The lowest D° level of three bosons on a centre of charge 6, by projecting the repulsion

Three identical spinless bosons of unit mass and charge −1 move around a fixed charge Z = 6. In the continuum and in atomic units, H = Σᵢ(pᵢ²/2 − 6/rᵢ) + Σᵢ<ⱼ 1/rᵢⱼ. The sector D° has L = 2 and odd parity, with multiplets at E₁ ≤ E₂ ≤ …. Enclose E₁.

Bounds and ranges are rounded outwards (lower ends down, upper ends up), with the blocks' levels rounded down. The shares kept and each step's gap come from the printed numbers.

Without repulsion the orbitals lie at −18/n², and D° begins with 1s2p3d at −24.5; 1s2p4d at −23.625. So E₁ ≥ −24.5. As Z → ∞ the lowest level becomes 1s2p3d. The hydrogenic Slater integrals of 1s2p3d, in units of Z, are F⁰ = 59/243, G¹ = 112/2187 for 1s2p; F⁰ = 1819/16384, G² = 81/65536 for 1s3d; F⁰ = 207677/1953125, F² = 14502/390625, G¹ = 0.03737, G³ = 0.02180 for 2p3d.

For a projector P on pair functions, Cauchy–Schwarz gives 1/r₁₂ ≥ P(P r₁₂ P)⁻¹P (Bazley). With a single function this replaces ⟨1/r₁₂⟩ by 1/⟨r₁₂⟩. At Z = 6 the three pairs of 1s2p3d D° are:
pair | number | ⟨1/r₁₂⟩ | ⟨r₁₂⟩ | share kept
1s2p P° | 1 | F⁰ + G¹/3 = 1.559 | 0.8514 | 75%
1s3d D | 1 | F⁰ + G²/5 = 0.6676 | 1.768 | 85%
2p3d D° | 1 | F⁰ − F²/5 − G¹/5 + 3G³/35 = 0.5598 | 2.025 | 88%
Summed over pairs, that keeps 2.23 of a repulsion of 2.79.

Let P cover all pairs from 1s, 2p, 3d, so that a boson outside this set feels no repulsion. Lower all omitted orbitals of each l to the first of them, written for instance ≥4d (Fox). This comparison Hamiltonian splits into blocks. The inner block, with all three in the set, has two states, starting at −22.262. The others have infinitely degenerate levels. Here are the lowest few, one for each symmetry of the core, which is named by its largest component:
1s2p P° + ≥4d: −21.323 − 18/16 ≥ −22.448
1s3d D + ≥3p: −19.434 − 18/9 ≥ −21.434
1s + ≥3p, ≥4d: −18.000 − 18/9 − 18/16 ≥ −21.125
The first undercuts −22.262, so E₁ ≥ −22.448.

Next we add hydrogenic shells or compact orbitals r^(l+j) exp(−4.8r), j = 0, 1, …, whose one-boson levels are also replaced by lower bounds. Compact (1,1) means one s and one p in all. At each step E₁ lies above the lesser of the two block columns, and below full CI in the same orbitals, all verified in interval arithmetic. Gaps are relative to 2.458, the best CI energy's rise above −24.5, and times leave out the integrals and the other moves.
step | added | states | inner block's lowest level | lowest other block | CI | gap | seconds | other moves tried, and their gaps
1 | 1s, 2p, 3d | 2 | −22.262 | P° + ≥4d at −22.448 | −21.713 | 30% | 0.08 | –
2 | 4d | 7 | −22.279 | P° + ≥5d at −22.042 | −21.860 | 17% | 0.02 | compact (1,1): 21%
3 | compact (1,1) | 20 | −22.176 | P° + ≥5d at −21.926 | −21.964 | 8.6% | 0.02 | 3p, 5d: 11%
4 | compact (2,2,1) | 71 | −22.097 | P° + ≥5d at −21.851 | −22.015 | 3.3% | 0.03 | 3p, 5d: 5.4%
5 | compact (3,3,2,1) | 240 | −22.075 | P° + ≥5d at −21.837 | −22.031 | 1.8% | 0.09 | 3p, 5d: 2.3%; 4f: 3.1%
6 | compact (5,4,3,2) | 604 | −22.064 | P° + ≥5d at −21.830 | −22.038 | 1.1% | 0.1 | 3p, 5d: 1.4%; 4f: 1.6%
7 | compact (7,6,5,4,3) | 2898 | −22.054 | P° + ≥5d at −21.824 | −22.041 | 0.53% | 0.3 | 3p, 5d: 0.98%; 4f: 0.94%
8 | 4f | 3367 | −22.054 | P° + ≥5d at −21.824 | −22.041 | 0.53% | 0.3 | 3p, 5d: 0.53%
9 | 3p, 5d | 4251 | −22.054 | P° + ≥6d at −21.604 | −22.042 | 0.49% | 0.4 | 5f: 0.53%
Step 2 moves the limiting block's ≥4d to ≥5d, worth 18(1/16 − 1/25) = 0.405, and the bound, now set by the inner block, gains 0.169. Thus −22.054 ≤ E₁ ≤ −22.042, from step 9.

These diagnostics are uncertified, and use unrounded values. The last CI state's repulsion of 2.13 comes mainly from the pair symmetries below. The fourth column is the share that the projection misses in each step's own CI state. The last is how far the lowest inner level, whichever state that then is, falls if this symmetry's repulsion is dropped.
symmetry | pairs | repulsion | missed at steps 1–9 | fall
P° | 1.00 | 1.23 | 24%, 24%, 5.4%, 2.7%, 1.7%, 1.3%, 0.81%, 0.81%, 0.81% | 1.38
D | 1.00 | 0.486 | 15%, 2.9%, 3.0%, 0.91%, 0.26%, 0.17%, 0.046%, 0.036%, 0.035% | 0.548
D° | 1.00 | 0.413 | 12%, 4.2%, 3.6%, 2.9%, 1.8%, 1.0%, 0.20%, 0.080%, 0.074% | 0.440
In all 0.010 is missed, 95% of it in P° pairs, against a last gap of 0.012. Traces aside, the CI state (in brackets, the inner block's) has 1.000 (1.000) s, 1.000 (1.000) p and 1.000 (1.000) d bosons, and in unscreened orbitals it includes 78% (79%) 1s2p3d, 15% (15%) 1s2p4d, 4.2% (4.0%) 1s3p3d and 0.49% (0.46%) 1s3p4d.

A core with L = 0 and even parity can't couple with a free boson to D°. The D° continuum starts at the lowest P° level of two bosons, which a separate calculation puts in [−21.094, −21.093]. So E₁ is bound by 0.948 to 0.961. With the inner block's next level in place of its lowest, the lower bound on E₂ first clears −22.042 at step 3, with −21.926, and reaches −21.628 at step 9, which proves E₂ − E₁ ≥ 0.414.

Beyond first order, Δ = E₁ + (49/72)Z² − 0.46444Z lies in [−0.341, −0.328]. Projection and CI at other charges give:
Z = 4 (1s, 2p–3p, 3d–6d, 4f–5f + 25 compact): E₁ in [−9.3626, −9.3579], Δ in [−0.3315, −0.3267]
Z = 10 (1s, 2p–4p, 3d–5d + 25 compact): E₁ in [−63.768, −63.741], Δ in [−0.357, −0.329]